H₂⁺ at a bond length of 1.5 in a trap: a two-sided bound from Temple's inequality, and the terms that raise the lower bound

An electron moves around two fixed nuclei on the z axis: A, of charge 1, at z = −0.75, and B, of charge 1, at z = 0.75. Its distances are a from A, b from B and r from the origin. A harmonic trap of frequency 0.25 is centred on the origin. E is the ground-state energy. In atomic units, without the constant Coulomb energy between A and B,
  H = −∇²/2 + V, with V = −1/a − 1/b + r²/32.
The task is to bound E from both sides, without a basis set. Proved bounds are rounded outwards at each step, starting from unrounded values. The window and the final percentages come from the printed energies, and a number after “at most” is rounded up.

Use the prolate spheroidal coordinates λ = 2(a + b)/3 and μ = 2(a − b)/3, and let p = λ² − μ², so that λ ≥ 1, −1 ≤ μ ≤ 1 and V = 9(−1 + λ² + μ²)/512 − 8λ/(3p). The lowest state is unique and has no nodes, so it is a function of λ and μ that is even in μ. With Δ = ∇²,
  |∇λ|² = 16(λ² − 1)/(9p), |∇μ|² = 16(1 − μ²)/(9p), ∇λ·∇μ = 0, Δλ = 32λ/(9p), Δμ = −32μ/(9p).

Let E₁ be the next level among states of this form, or the start of their continuum if there is none. On these states (H − E)(H − E₁) ≥ 0, as no level lies between. For a trial state with mean ⟨H⟩ < E₁ and variance σ² = ⟨H²⟩ − ⟨H⟩², that gives
  ⟨H⟩ − σ²/(E₁ − ⟨H⟩) ≤ E ≤ ⟨H⟩ (Temple's inequality).
E₁ may be replaced by a proved lower bound that is still above ⟨H⟩, but not by a variational estimate, which is too high. So first bound E₁ from below.

Share the kinetic energy between K = −κ∇²/2 − 1/a − 1/b and L = −η²∇²/2 + r²/32, with κ + η² = 1.
Take K first. In every state of this symmetry ⟨1/a⟩ = ⟨1/b⟩, so both nuclei may be put at A. Dropping the condition on parity can then only lower each level. The result is hydrogen-like, with levels −2/(κn²), and among all states with this angular momentum about the axis there is one with n = 1 below those with n = 2. So its two lowest levels are at least K₀ = −2/κ and K₁ = −1/(2κ).
Now take L. This is an oscillator with frequencies 0.25η across the axis and 0.25η along it. So its two lowest levels are at least L₀ = 0.375η and L₁ = 0.875η.
By Weyl's inequality, E₁ is at least K₁ + L₀ and at least K₀ + L₁. Scan η from 0 to 0.95 in steps of 0.05. Some of the results, including the best, are:
  η | K₁ + L₀ | K₀ + L₁
  0 | −0.50 | −2.00
  0.3 | −0.44 | −1.94
  0.6 | −0.56 | −2.60
  0.9 | −2.30 | −9.74
The best is η = 0.3, which proves E₁ ≥ −0.44.

So use E₁ ≥ −0.44. Now take ψ = P exp(−S). For any function g,
  H(g exp(−S)) = (Wg + ∇S·∇g − Δg/2) exp(−S), with W = V + ΔS/2 − |∇S|²/2.
The variance is the mean square of Hψ/ψ − ⟨H⟩, the deviation of the local energy. Each round shows how much of it lies in a few regions, but chooses its term by scanning a fixed list of 10 terms for P and 3 for S, with S limited to three terms in all. A constant in a denominator is tried at two values, and the better is used. Terms are ranked by the lower bound that they give. The best term, one of the next four, the one with the lowest ⟨H⟩ and a few drawn at random are shortlisted and optimized more thoroughly, and the best of them is kept. A large variational calculation, which is no part of the proof, is done first to set the regions and the constants, to measure gains and to judge when to stop.
The tables below are only computed. Those of the shortlists use unrounded values, and leave out near-ties with the best. For each state that is kept, P is optimized again after S is rounded, and ⟨H⟩ and σ² are enclosed by quadrature with rigorous error bounds.

Start with S = 1.2λ and P = 1. The local energy is
  W = −1.28(λ² − 1)/p + 0.017578125(−1 + λ² + μ²) − 8λ/(15p),
so its mean and variance follow from those of its terms, which are shown rounded:
  term | mean | covariances with the terms so far
  (λ² − 1)/p | 0.6391 | 0.065729
  −1 + λ² + μ² | 2.795 | 0.51034, 8.8107
  λ/p | 0.7669 | −0.05323, −0.6376, 0.20680
Then ⟨H⟩ ≈ −1.1779 and σ² ≤ 0.0856. Temple's correction is at most 0.0856/0.737 ≤ 0.117, which proves −1.295 ≤ E ≤ −1.177.

Round 1. Of four regions, which may overlap, those with the most variance are:
  region | probability | share of σ² | mean deviation there
  min(a, b) < 0.4 | 8% | 49% | −0.36
  λ < 1.1 | 9% | 44% | 0.29
  μ² < 0.006 | 9% | 7% | 0.18
With S = αλ, some shortlisted terms for P have these values of ∇S·∇g − Δg/2:
  g = μ²/λ: (−16/λ + 16μ²/λ³ + 16αμ²/λ² + 48μ²/λ − 16αμ²)/(9p)
  g = λ: (16α(λ² − 1) − 16λ)/(9p)
  g = μ²: 16(3μ² − 1)/(9p)
  g = λμ²: (16λ(2μ² − 1) + 16αμ²(λ² − 1))/(9p)
  g = λ²μ²: (16(μ² − λ²) + 32α(λ³μ² − λμ²))/(9p)
With all the parameters optimized again for each shortlisted term:
  term | its coefficient | ⟨H⟩ | σ² | lower bound
  μ²/λ in P | 0.21 | −1.184541 | 0.0183 | −1.2091
  μ² in S | −0.22 | −1.190405 | 0.00567 | −1.19796
  λ in P | no gain (meaning under about 1% of what is left to gain)
  μ² in P | 0.26 | −1.190541 | 0.00563 | −1.19804
  λμ² in P | 0.24 | −1.188057 | 0.0152 | −1.2084
  λ²μ² in P | 0.14 | −1.175115 | 0.0594 | −1.2559
Keep μ² in S, although μ² in P gives a lower ⟨H⟩. Rounded, S = 1.09λ − 0.22μ² and P = 1.
Then ⟨H⟩ ≈ −1.190137 and σ² ≤ 0.00588. Temple's correction is at most 0.00588/0.750 ≤ 0.00784, which proves −1.19798 ≤ E ≤ −1.19013.

Round 2. Of four regions, which may overlap, those with the most variance are:
  region | probability | share of σ² | mean deviation there
  min(a, b) < 0.4 | 8% | 6% | −0.036
  λ > 2.75 | 11% | 71% | 0.16
  μ² < 0.006 | 8% | 6% | 0.012
With S = αλ + βμ², some shortlisted terms for P have these values of ∇S·∇g − Δg/2:
  g = μ⁶: (48(7μ⁶ − 5μ⁴) + 192β(μ⁶ − μ⁸))/(9p)
  g = μ²: (−16 + 48μ² + 64βμ² − 64βμ⁴)/(9p)
  g = λ: (16α(λ² − 1) − 16λ)/(9p)
  g = λ²: (16 − 32αλ − 48λ² + 32αλ³)/(9p)
With all the parameters optimized again for each shortlisted term:
  term | its coefficient | ⟨H⟩ | σ² | lower bound
  μ⁶ in P | −0.0065 | −1.1904540 | 0.00550 | −1.19779
  μ² in P | −0.14 | −1.1904487 | 0.00550 | −1.19778
  λ in P | 0.53 | −1.1943430 | 2.92×10⁻⁴ | −1.194730
  λ² in P | −0.022 | −1.1941859 | 7.67×10⁻⁴ | −1.195203
  λ² in S | 0.041 | −1.1944622 | 1.24×10⁻⁴ | −1.194627
Keep λ² in S. Rounded, S = 0.987λ − 0.222μ² + 0.041λ² and P = 1.
Then ⟨H⟩ ≈ −1.1944563 and σ² ≤ 1.30×10⁻⁴. Temple's correction is at most 1.30×10⁻⁴/0.754 ≤ 1.73×10⁻⁴, which proves −1.194630 ≤ E ≤ −1.194456.

Round 3. Of four regions, which may overlap, those with the most variance are:
  region | probability | share of σ² | mean deviation there
  min(a, b) < 0.4 | 9% | 38% | −0.013
  λ < 1.1 | 8% | 37% | 0.006
  μ² < 0.006 | 8% | 12% | 0.011
With S = αλ + βμ² + γλ², some shortlisted terms for P have these values of ∇S·∇g − Δg/2:
  g = λμ²: (16λ(2μ² − 1) + 64βλ(μ² − μ⁴) + 16αμ²(λ² − 1) + 32γλμ²(λ² − 1))/(9p)
  g = μ²: (−16 + 48μ² + 64βμ² − 64βμ⁴)/(9p)
With all the parameters optimized again for each shortlisted term:
  term | its coefficient | ⟨H⟩ | σ² | lower bound
  1/(1 + λ + μ) + 1/(1 + λ − μ) in P | −0.021 | −1.19447377 | 7.64×10⁻⁵ | −1.1945751
  λμ² in P | 0.0031 | −1.19446538 | 1.20×10⁻⁴ | −1.194624
  μ² in P | 0.15 | −1.19447626 | 1.76×10⁻⁵ | −1.1944996
Keep μ² in P. Rounded, S = 0.988λ − 0.087μ² + 0.0403λ² and P = 1 + 0.149μ².
Then ⟨H⟩ ≈ −1.19447554 and σ² ≤ 1.85×10⁻⁵. Temple's correction is at most 1.85×10⁻⁵/0.754 ≤ 2.46×10⁻⁵, which proves −1.1945002 ≤ E ≤ −1.1944755.

Round 4. Of four regions, which may overlap, those with the most variance are:
  region | probability | share of σ² | mean deviation there
  min(a, b) < 0.4 | 9% | 28% | −0.0027
  λ < 1.1 | 8% | 17% | 0.0048
  λ > 2.75 | 8% | 33% | −0.0064
With S = αλ + βμ² + γλ², some shortlisted terms for P have these values of ∇S·∇g − Δg/2:
  g = λ²μ²: (16(μ² − λ²) + 32α(λ³μ² − λμ²) + 64β(λ²μ² − λ²μ⁴) + 64γ(λ⁴μ² − λ²μ²))/(9p)
  g = λ³: (48(λ − 2λ³) + 48α(λ⁴ − λ²) + 96γ(λ⁵ − λ³))/(9p)
  g = μ²/λ: (−16/λ + 16μ²/λ³ + 16αμ²/λ² + 48μ²/λ + 64βμ²/λ + 32γμ²/λ − 16αμ² − 64βμ⁴/λ − 32γλμ²)/(9p)
With all the parameters optimized again for each shortlisted term:
  term | its coefficient | ⟨H⟩ | σ² | lower bound
  λ²μ² in P | no gain
  1/(3 + λ + μ) + 1/(3 + λ − μ) in P | −0.30 | −1.19447927 | 4.08×10⁻⁶ | −1.1944847
  λ³ in P | 0.0019 | −1.19447717 | 8.52×10⁻⁶ | −1.1944885
  μ²/λ in P | −0.0055 | −1.19447724 | 1.38×10⁻⁵ | −1.1944956
Keep 1/(3 + λ + μ) + 1/(3 + λ − μ) in P. Rounded, S = 1.046λ − 0.094μ² + 0.0327λ² and P = 1 + 0.1306μ² − 0.3(1/(3 + λ + μ) + 1/(3 + λ − μ)).
Then ⟨H⟩ ≈ −1.194479163 and σ² ≤ 4.18×10⁻⁶. Temple's correction is at most 4.18×10⁻⁶/0.754 ≤ 5.55×10⁻⁶, which proves −1.19448472 ≤ E ≤ −1.19447916.

Round 5. Of four regions, which may overlap, those with the most variance are:
  region | probability | share of σ² | mean deviation there
  min(a, b) < 0.4 | 9% | 8% | 0.0001
  λ < 1.1 | 8% | 12% | 0.0019
  λ > 2.75 | 9% | 53% | −0.0008
With all the parameters optimized again for each shortlisted term:
  term | its coefficient | ⟨H⟩ | σ² | lower bound
  λ³ in P | −0.00062 | −1.19447985 | 2.99×10⁻⁶ | −1.1944838
  λμ² in P | −0.0010 | −1.19447908 | 3.99×10⁻⁶ | −1.1944844
  λ²μ² in P | −0.00020 | −1.19447919 | 4.07×10⁻⁶ | −1.1944846
  μ²/λ in P | 0.0016 | −1.19447905 | 4.02×10⁻⁶ | −1.1944844
Keep λ³ in P. Rounded, S = 1.07λ − 0.096μ² + 0.027λ² and P = 1 + 0.1257μ² − 0.378(1/(3 + λ + μ) + 1/(3 + λ − μ)) − 0.00055λ³.
Then ⟨H⟩ ≈ −1.194479845 and σ² ≤ 3.03×10⁻⁶. Temple's correction is at most 3.03×10⁻⁶/0.754 ≤ 4.02×10⁻⁶, which proves −1.19448387 ≤ E ≤ −1.19447984.
Only five rounds were planned, so stop here.

The window is 4.0×10⁻⁶ wide. The large variational calculation gives E ≈ −1.19448054 and E₁ ≤ −0.02 (computed). So 83% of the window lies below E, and a better bound on E₁ could cut Temple's correction by at most 36%.